Testing second-order perturbation theory for a Coulomb-plus-cubic potential in five dimensions

(a) A particle in five dimensions has H = −∇² + V with V = r³/2 − 12/r (ħ²/2m = 1). E₀ is its lowest energy with angular momentum ℓ = 1. Let C be the energy through second order in P = r³/2. First order is too high and the second-order term is negative, which suggests E₀ ≥ C. Prove or refute this.
(b) As in (a), with V = r³/2 − 18/r.

Bounds are rounded outwards (lower ones down, upper ones up), and in the proof C is rounded towards E₀. Gaps and percentages come from the rounded numbers as printed.

(a) Writing ψ = rYf(r), with Y a spherical harmonic, makes f a radial function in 7 dimensions, with ∇²f = f″ + 6f′/r and weight r⁶.

Without P the state is φ = e^(−2r), at energy −4. Averaging over the normalized φ², ⟨rⁿ⁺¹⟩/⟨rⁿ⟩ = (n + 7)/4, so ⟨r²⟩ = 7/2, ⟨r³⟩ = 63/8, ⟨r⁴⟩ = 315/16, ⟨r⁵⟩ = 3465/64, ⟨r⁶⟩ = 10395/64 and ⟨r⁷⟩ = 135135/256. Then the first order is ⟨r³/2⟩ = 63/16. The correction gφ solves −∇²g + 4g′ = 63/16 − r³/2, and matching powers gives g = −r⁴/32 − 3r³/32 − 9r²/32. The second order is
  ⟨g(P − 63/16)⟩ = ⟨−r⁷/64 − 3r⁶/64 − 9r⁵/64 + 63r⁴/512 + 189r³/512 + 567r²/512⟩ = −135135/16384 − 31185/4096 − 31185/4096 + 19845/8192 + 11907/4096 + 3969/1024 = −233793/16384
so C = −4 + 63/16 − 233793/16384 < −14.332.

For real W(r), integrating ‖f′ + Wf‖² by parts gives H = A†A + U, with A = d/dr + W and U = V + div W − W², where div W = W′ + 6W/r (it is enough to treat f that vanish near r = 0). As A†A ≥ 0, E₀ ≥ inf U, and a number lies under U if the difference can be written with no negative term. With W = a, U = r³/2 − a² + (6a − 12)/r, and inf U is largest near a = 2.51. For W = 5/2,
  div W = 15/r and W² = 25/4
  U = r³/2 − 25/4 + 3/r
  r(U + 3) = r⁴/2 − 13r/4 + 3 = (r − 6/5)²(r²/2 + 6r/5 + 25/12) + 23r²/300 + 11r/500 ≥ 0
so E₀ ≥ −3. That exceeds C, so the claim is true here.

Upper bound. The mean energy of any trial state is at least E₀. The state f = e^(−a²r²/2) has ⟨rⁿ⁺²⟩/⟨rⁿ⟩ = (n + 7)/(2a²) and ⟨r⟩ = 16/(5√π·a), and kinetic energy 7a²/2. So ⟨H⟩ = 7a²/2 + 32/(5√π·a³) − 64a/(5√π), which has a minimum near a = 1.42, and a = 3/2 gives E₀ ≤ 63/8 + 256/(135√π) − 96/(5√π) < −1.887.

A more flexible state does better. Take f = (1 + 49r/4)φ with φ = e^(−7r/2), so that f′/φ = 35/4 − 343r/8. Averaging over the normalized φ², ⟨rⁿ⁺¹⟩/⟨rⁿ⟩ = (n + 7)/7, so ⟨1/r⟩ = 7/6, ⟨r⟩ = 1, ⟨r²⟩ = 8/7, ⟨r³⟩ = 72/49, ⟨r⁴⟩ = 720/343 and ⟨r⁵⟩ = 7920/2401. Then
  norm = ⟨2401r²/16 + 49r/2 + 1⟩ = 343/2 + 49/2 + 1 = 197
  kinetic = ⟨117649r²/64 − 12005r/16 + 1225/16⟩ = 16807/8 − 12005/16 + 1225/16 = 11417/8
  potential = ⟨2401r⁵/32 + 49r⁴/4 + r³/2 − 7203r/4 − 294 − 12/r⟩ = 495/2 + 180/7 + 36/49 − 7203/4 − 294 − 14 = −359621/196
and E₀ ≤ (11417/8 − 359621/196)/197 < −2.069.

So −3.000 ≤ E₀ ≤ −2.069, a gap of 13% of the kinetic energy (7.31). Numerically (uncertified) E₀ ≈ −2.1188. On the same scale the lower bound misses it by 12%, and the upper bounds −1.887 and −2.069 by 3.2% and 0.68%. C ≈ −14.3321 lies below the numerical E₀ by 167% of that scale.

(b) Without P the state is φ = e^(−3r), at energy −9. Averaging over the normalized φ², ⟨rⁿ⁺¹⟩/⟨rⁿ⟩ = (n + 7)/6, so ⟨r²⟩ = 14/9, ⟨r³⟩ = 7/3, ⟨r⁴⟩ = 35/9, ⟨r⁵⟩ = 385/54, ⟨r⁶⟩ = 385/27 and ⟨r⁷⟩ = 5005/162. Then the first order is ⟨r³/2⟩ = 7/6. The correction gφ solves −∇²g + 6g′ = 7/6 − r³/2, and matching powers gives g = −r⁴/48 − r³/24 − r²/12. The second order is
  ⟨g(P − 7/6)⟩ = ⟨−r⁷/96 − r⁶/48 − r⁵/24 + 7r⁴/288 + 7r³/144 + 7r²/72⟩ = −5005/15552 − 385/1296 − 385/1296 + 245/2592 + 49/432 + 49/324 = −8659/15552
so C = −9 + 7/6 − 8659/15552 < −8.390.

With W = br + a, U = r³/2 − b²r² − 2abr + 7b − a² + (6a − 18)/r, and inf U is largest near a = 3.00 and b = 0.261. For W = r/4 + 3,
  div W = 7/4 + 18/r and W² = r²/16 + 3r/2 + 9
  U = r³/2 − r²/16 − 3r/2 − 29/4
  U + 25/3 = r³/2 − r²/16 − 3r/2 + 13/12 = (r − 1)²(r/2 + 3/4) + (3/16)(r − 4/3)² ≥ 0
so E₀ ≥ −25/3 > −8.334. That exceeds C, so the claim is true here.

Upper bound. The state f = e^(−ar) has ⟨rⁿ⁺¹⟩/⟨rⁿ⟩ = (n + 7)/(2a), and kinetic energy a². So ⟨H⟩ = a² + 63/(2a³) − 6a, which has a minimum near a = 3.37, and a = 7/2 gives E₀ ≤ 49/4 + 36/49 − 21 = −1571/196 < −8.015.

A more flexible state does better. Take f = (1 − r/3)φ with φ = e^(−11r/4), so that f′/φ = 11r/12 − 37/12. Averaging over the normalized φ², ⟨rⁿ⁺¹⟩/⟨rⁿ⟩ = 2(n + 7)/11, so ⟨1/r⟩ = 11/12, ⟨r⟩ = 14/11, ⟨r²⟩ = 224/121, ⟨r³⟩ = 4032/1331, ⟨r⁴⟩ = 80640/14641 and ⟨r⁵⟩ = 161280/14641. Then
  norm = ⟨r²/9 − 2r/3 + 1⟩ = 224/1089 − 28/33 + 1 = 389/1089
  kinetic = ⟨121r²/144 − 407r/72 + 1369/144⟩ = 14/9 − 259/36 + 1369/144 = 557/144
  potential = ⟨r⁵/18 − r⁴/3 + r³/2 − 2r + 12 − 18/r⟩ = 8960/14641 − 26880/14641 + 2016/1331 − 28/11 + 12 − 33/2 = −197793/29282
and E₀ ≤ (557/144 − 197793/29282)/(389/1089) < −8.081.

So −8.334 ≤ E₀ ≤ −8.081, a gap of 2.3% of the kinetic energy (11.1). Numerically (uncertified) E₀ ≈ −8.0963. On the same scale the lower bound misses it by 2.1%, and the upper bounds −8.015 and −8.081 by 0.73% and 0.14%. C ≈ −8.3901 lies below the numerical E₀ by 2.6% of that scale.